From DQG towards DQG+T1+T2, one inequality at a time: HOAl with Al–O–H at 120°, (8e, 8o)

The model geometry is linear, with these bond lengths in Å: Al–O 1.68; O–H 0.95. From there the angle Al–O–H is set to 120°. H is the Coulomb Hamiltonian of 8 electrons in the 8 natural orbitals of a ¹A′ CASSCF/cc-pVDZ solution, with 7 inner orbitals (6 a′, 1 a″) kept full. This finite model is defined by its integrals in double precision, and its lower bounds say nothing about the continuum.

Orbitals (Cs labels; main atomic weights; outer means beyond the valence shells):
1 (a′): mainly s; O 2s 80%, Al 3p 10%
2 (a′): O 2p
3 (a′): σ(O–H); O 2p 75%, H 1s 21%
4 (a″): O 2pπ
5 (a″): partly outer O p
6 (a′): σ*(O–H); H 1s 43%, O 2p 20%, non-valence 24%
7 (a′): partly outer O p
8 (a′): partly outer O s

The determinant Φ with occupations |22220000⟩ lies at −317.3991 hartree. E is H's lowest singlet eigenvalue, in millihartree (mEh) from there, and −E will be called the correlation energy. Starting from the DQG lower bound, how much does each short violated inequality of type T1 or T2 buy?

Energy bounds are rounded outwards (lower ones down, upper ones up). The gaps and percentages that follow come from the printed numbers.

⟨H⟩ is linear in the one- and two-electron density matrices (the moments), so its minimum under conditions that every state obeys is a lower bound, here certified in interval arithmetic. The minimizing moments are called the optimum. With annihilators a, occupations n = a†a and their total N, ⟨B†B⟩ ≥ 0 for any linear combination B of monomials aa (D), a†a† (Q) or a†a (G). For aaa (T1) or a†aa (T2), the three-electron terms cancel in ⟨B†B + BB†⟩ ≥ 0. The moments are spin-invariant, and obey the sum rules ⟨X(N − 8)⟩ = ⟨XS_z⟩ = 0 for X = 1 or a†a.

Full CI (924 ¹A′ functions) gives a state Ψ with the leading weights |22220000⟩ 0.959, |21211010⟩ 0.0059, |22111100⟩ 0.0049, |21120110⟩ 0.0048, |22020200⟩ 0.0045, |22202000⟩ 0.0043 and occupations 1.987, 1.977, 1.976, 1.975, 0.025, 0.024, 0.022, 0.014. Ψ proves E ≤ −129.946 and is numerically exact, so a lower bound's gap to that is its own slack. DQG gives E ≥ −139.57, a gap of 7.4% of the correlation energy, and DQG+T1+T2 gives E ≥ −130.319 (0.29%, in 7.4 s). Each step below finds a few monomials that expose a violation in the last optimum, imposes the condition on all their combinations (a small block of its matrix), and minimizes again. Progress is given as a share of the way from DQG to DQG+T1+T2. Moments are uncertified, and those of the DQG optimum include the occupations 1.983, 1.975, 1.974, 1.973, 0.027, 0.026, 0.024, 0.017.

Step 1. The optimum violates T1 on orbitals 1 [mainly s], 3 [σ(O–H)] and 6 [σ*(O–H)]. Take B₁ = a₃↑a₁↓a₁↑ and B₂ = a₆↓a₆↑a₃↑ (braces are anticommutators).
rounded mean of | Ψ | DQG
{B₁†, B₁} = n₁↑n₁↓n₃↑ + (1−n₁↑)(1−n₁↓)(1−n₃↑) = 1 − n₁↑ − n₁↓ − n₃↑ + n₁↑n₁↓ + n₁↑n₃↑ + n₁↓n₃↑ | 0.9783 | 0.9808
{B₂†, B₂} = n₃↑n₆↑n₆↓ + (1−n₃↑)(1−n₆↑)(1−n₆↓) | 0.0011 | 0.0006
{B₁†, B₂} = [n₃↑ + (1−n₃↑)]a†₁↑a†₁↓a₆↓a₆↑ = a†₁↑a†₁↓a₆↓a₆↑ | −0.0157 | −0.0406
In the last column the cross term's size exceeds the Cauchy–Schwarz limit √(0.9808×0.0006) = 0.0243. For B = B₁ + 17B₂, ⟨B†B + BB†⟩ = 0.9808 + 289×0.0006 − 34×0.0406 = −0.2262, against 0.7624 in Ψ. Then E ≥ −139.52, up by 0.05, and 0.5% of the way.

Step 2. The optimum violates T1 on orbitals 2 [O 2p], 7 [partly outer O p] and 8 [partly outer O s]. Take B₁ = a₈↓a₈↑a₇↑ and B₂ = a₇↑a₂↓a₂↑.
rounded mean of | Ψ | after step 1
{B₁†, B₁} = n₇↑n₈↑n₈↓ + (1−n₇↑)(1−n₈↑)(1−n₈↓) = 1 − n₇↑ − n₈↑ − n₈↓ + n₇↑n₈↑ + n₇↑n₈↓ + n₈↑n₈↓ | 0.9789 | 0.9812
{B₂†, B₂} = n₂↑n₂↓n₇↑ + (1−n₂↑)(1−n₂↓)(1−n₇↑) | 0.0008 | −0.0002
{B₁†, B₂} = [n₇↑ + (1−n₇↑)]a†₈↑a†₈↓a₂↓a₂↑ = a†₈↑a†₈↓a₂↓a₂↑ | −0.0164 | −0.0287
The last column's −0.0002 for B₂ is already impossible, and the cross term makes it worse. For B = B₁ + 21B₂, ⟨B†B + BB†⟩ = 0.9812 − 441×0.0002 − 42×0.0287 = −0.3124, against 0.6429 in Ψ. Then E ≥ −139.51, up by 0.01, and 0.6% of the way.

Step 3. The optimum violates T1 on orbitals 1 [mainly s], 4 [O 2pπ], 5 [partly outer O p], 6 [σ*(O–H)] and 8 [partly outer O s]. Take B₁ = a₈↑a₆↓a₄↑ and B₂ = a₆↓a₅↑a₁↑.
rounded mean of | Ψ | after step 2
{B₁†, B₁} = n₄↑n₆↓n₈↑ + (1−n₄↑)(1−n₆↓)(1−n₈↑) = 1 − n₄↑ − n₆↓ − n₈↑ + n₄↑n₆↓ + n₄↑n₈↑ + n₆↓n₈↑ | 0.0109 | 0.0109
{B₂†, B₂} = n₁↑n₅↑n₆↓ + (1−n₁↑)(1−n₅↑)(1−n₆↓) | 0.0061 | 0.0037
{B₁†, B₂} = −[n₆↓ + (1−n₆↓)]a†₄↑a†₈↑a₅↑a₁↑ = −a†₄↑a†₈↑a₅↑a₁↑ | 0.0069 | 0.0072
In the last column the cross term's size exceeds the Cauchy–Schwarz limit √(0.0109×0.0037) = 0.0064. For B = B₁ − 2B₂, ⟨B†B + BB†⟩ = 0.0109 + 4×0.0037 − 4×0.0072 = −0.0031, against 0.0077 in Ψ. Then E ≥ −139.48, up by 0.03, and 1.0% of the way.

Step 4. The optimum violates T1 on orbitals 1 [mainly s], 2 [O 2p] and 7 [partly outer O p]. Take B₁ = a₂↑a₁↓a₁↑ and B₂ = a₇↓a₇↑a₂↑.
rounded mean of | Ψ | after step 3
{B₁†, B₁} = n₁↑n₁↓n₂↑ + (1−n₁↑)(1−n₁↓)(1−n₂↑) = 1 − n₁↑ − n₁↓ − n₂↑ + n₁↑n₁↓ + n₁↑n₂↑ + n₁↓n₂↑ | 0.9791 | 0.9815
{B₂†, B₂} = n₂↑n₇↑n₇↓ + (1−n₂↑)(1−n₇↑)(1−n₇↓) | 0.0008 | −0.0001
{B₁†, B₂} = [n₂↑ + (1−n₂↑)]a†₁↑a†₁↓a₇↓a₇↑ = a†₁↑a†₁↓a₇↓a₇↑ | −0.0130 | −0.0282
The last column's −0.0001 for B₂ is already impossible, and the cross term makes it worse. For B = B₁ + 21B₂, ⟨B†B + BB†⟩ = 0.9815 − 441×0.0001 − 42×0.0282 = −0.2470, against 0.7859 in Ψ. Then E ≥ −139.47, up by 0.01, and 1.1% of the way.

Step 5. The optimum violates T2 on orbitals 1 [mainly s], 4 [O 2pπ], 5 [partly outer O p] and 8 [partly outer O s]. Take B₁ = a†₈↓a₄↑a₁↑, B₂ = a†₁↓a₈↑a₄↑ and B₃ = a†₁↓a₅↑a₁↑.
rounded mean of | Ψ | after step 4
{B₁†, B₁} = n₁↑n₄↑(1−n₈↓) + (1−n₁↑)(1−n₄↑)n₈↓ = n₈↓ + n₁↑n₄↑ − n₁↑n₈↓ − n₄↑n₈↓ | 0.9780 | 0.9788
{B₂†, B₂} = (1−n₁↓)n₄↑n₈↑ + n₁↓(1−n₄↑)(1−n₈↑) | 0.0116 | 0.0092
{B₃†, B₃} = n₁↑(1−n₁↓)n₅↑ + (1−n₁↑)n₁↓(1−n₅↑) | 0.0056 | 0.0054
{B₁†, B₂} = [n₄↑ + (1−n₄↑)]a†₁↑a†₁↓a₈↓a₈↑ = a†₁↑a†₁↓a₈↓a₈↑ | −0.0271 | −0.0026
{B₁†, B₃} = [n₁↑ + (1−n₁↑)]a†₁↓a†₄↑a₈↓a₅↑ = a†₁↓a†₄↑a₈↓a₅↑ | 0.0348 | 0.0427
{B₂†, B₃} = [(1−n₁↓) + n₁↓]a†₄↑a†₈↑a₅↑a₁↑ = a†₄↑a†₈↑a₅↑a₁↑ | −0.0069 | −0.0073
For B = B₁ − 10B₂ − 15B₃, the last column gives ⟨B†B + BB†⟩ = 0.9788 + 100×0.0092 + 225×0.0054 + 20×0.0026 − 30×0.0427 − 300×0.0073 = −0.3052, against 0.8260 in Ψ. Then E ≥ −139.29, up by 0.18, and 3.0% of the way.

Step 6. The optimum violates T1 on orbitals 1 [mainly s], 2 [O 2p], 5, 7 [partly outer O p] and 8 [partly outer O s]. Take B₁ = a₈↑a₅↓a₂↑ and B₂ = a₇↑a₅↓a₁↑.
rounded mean of | Ψ | after step 5
{B₁†, B₁} = n₂↑n₅↓n₈↑ + (1−n₂↑)(1−n₅↓)(1−n₈↑) = 1 − n₂↑ − n₅↓ − n₈↑ + n₂↑n₅↓ + n₂↑n₈↑ + n₅↓n₈↑ | 0.0099 | 0.0099
{B₂†, B₂} = n₁↑n₅↓n₇↑ + (1−n₁↑)(1−n₅↓)(1−n₇↑) | 0.0064 | 0.0036
{B₁†, B₂} = [n₅↓ + (1−n₅↓)]a†₂↑a†₈↑a₇↑a₁↑ = a†₂↑a†₈↑a₇↑a₁↑ | −0.0065 | −0.0069
In the last column the cross term's size exceeds the Cauchy–Schwarz limit √(0.0099×0.0036) = 0.0060. For B = B₁ + 2B₂, ⟨B†B + BB†⟩ = 0.0099 + 4×0.0036 − 4×0.0069 = −0.0033, against 0.0095 in Ψ. Then E ≥ −139.27, up by 0.02, and 3.2% of the way.

Step 7. The optimum violates T1 on orbitals 1 [mainly s], 2 [O 2p], 4 [O 2pπ], 7 [partly outer O p] and 8 [partly outer O s]. Take B₁ = a₇↑a₄↑a₁↑ and B₂ = a₈↑a₄↑a₂↑.
rounded mean of | Ψ | after step 6
{B₁†, B₁} = n₁↑n₄↑n₇↑ + (1−n₁↑)(1−n₄↑)(1−n₇↑) = 1 − n₁↑ − n₄↑ − n₇↑ + n₁↑n₄↑ + n₁↑n₇↑ + n₄↑n₇↑ | 0.0093 | 0.0095
{B₂†, B₂} = n₂↑n₄↑n₈↑ + (1−n₂↑)(1−n₄↑)(1−n₈↑) | 0.0060 | 0.0039
{B₁†, B₂} = [n₄↑ + (1−n₄↑)]a†₁↑a†₇↑a₈↑a₂↑ = a†₁↑a†₇↑a₈↑a₂↑ | −0.0065 | −0.0070
In the last column the cross term's size exceeds the Cauchy–Schwarz limit √(0.0095×0.0039) = 0.0061. For B = B₁ + 2B₂, ⟨B†B + BB†⟩ = 0.0095 + 4×0.0039 − 4×0.0070 = −0.0029, against 0.0073 in Ψ. Then E ≥ −139.20, up by 0.07, and 4.0% of the way.

Step 8. The optimum violates T1 on orbitals 1 [mainly s], 4 [O 2pπ], 5 [partly outer O p] and 8 [partly outer O s]. Take B₁ = a₈↑a₅↓a₅↑ and B₂ = a₅↑a₄↑a₁↓.
rounded mean of | Ψ | after step 7
{B₁†, B₁} = n₅↑n₅↓n₈↑ + (1−n₅↑)(1−n₅↓)(1−n₈↑) = 1 − n₅↑ − n₅↓ − n₈↑ + n₅↑n₅↓ + n₅↑n₈↑ + n₅↓n₈↑ | 0.9754 | 0.9771
{B₂†, B₂} = n₁↓n₄↑n₅↑ + (1−n₁↓)(1−n₄↑)(1−n₅↑) | 0.0010 | −0.0002
{B₁†, B₂} = [n₅↑ + (1−n₅↑)]a†₅↓a†₈↑a₄↑a₁↓ = a†₅↓a†₈↑a₄↑a₁↓ | −0.0174 | −0.0241
The last column's −0.0002 for B₂ is already impossible, and the cross term makes it worse. For B = B₁ + 24B₂, ⟨B†B + BB†⟩ = 0.9771 − 576×0.0002 − 48×0.0241 = −0.2949, against 0.7162 in Ψ. Then E ≥ −139.17, up by 0.03, and 4.3% of the way.

Some later steps, taken in the same way:
step | type | the block's lowest eigenvalue | E ≥ | of the way | gap over −E
10 | T1 | −0.00077 | −139.11 | 5.0% | 7.1%
15 | T1 | −0.00082 | −138.95 | 6.7% | 6.9%
20 | T1 | −0.00060 | −138.81 | 8.2% | 6.8%
30 | T1 | −0.00040 | −138.56 | 11% | 6.6%
40 | T1 | −0.00030 | −138.37 | 13% | 6.5%

At step 10, withdrawing the block of step 1, 2, 3, 4, 5, 6, 7 or 8 would cost 0.04, 0.04, under 0.01, 0.06, 0.29, 0.02, 0.06 or 0.04 mEh. After step 40, the whole matrices still have an eigenvalue of −0.0033 in T1 and −0.0043 in T2.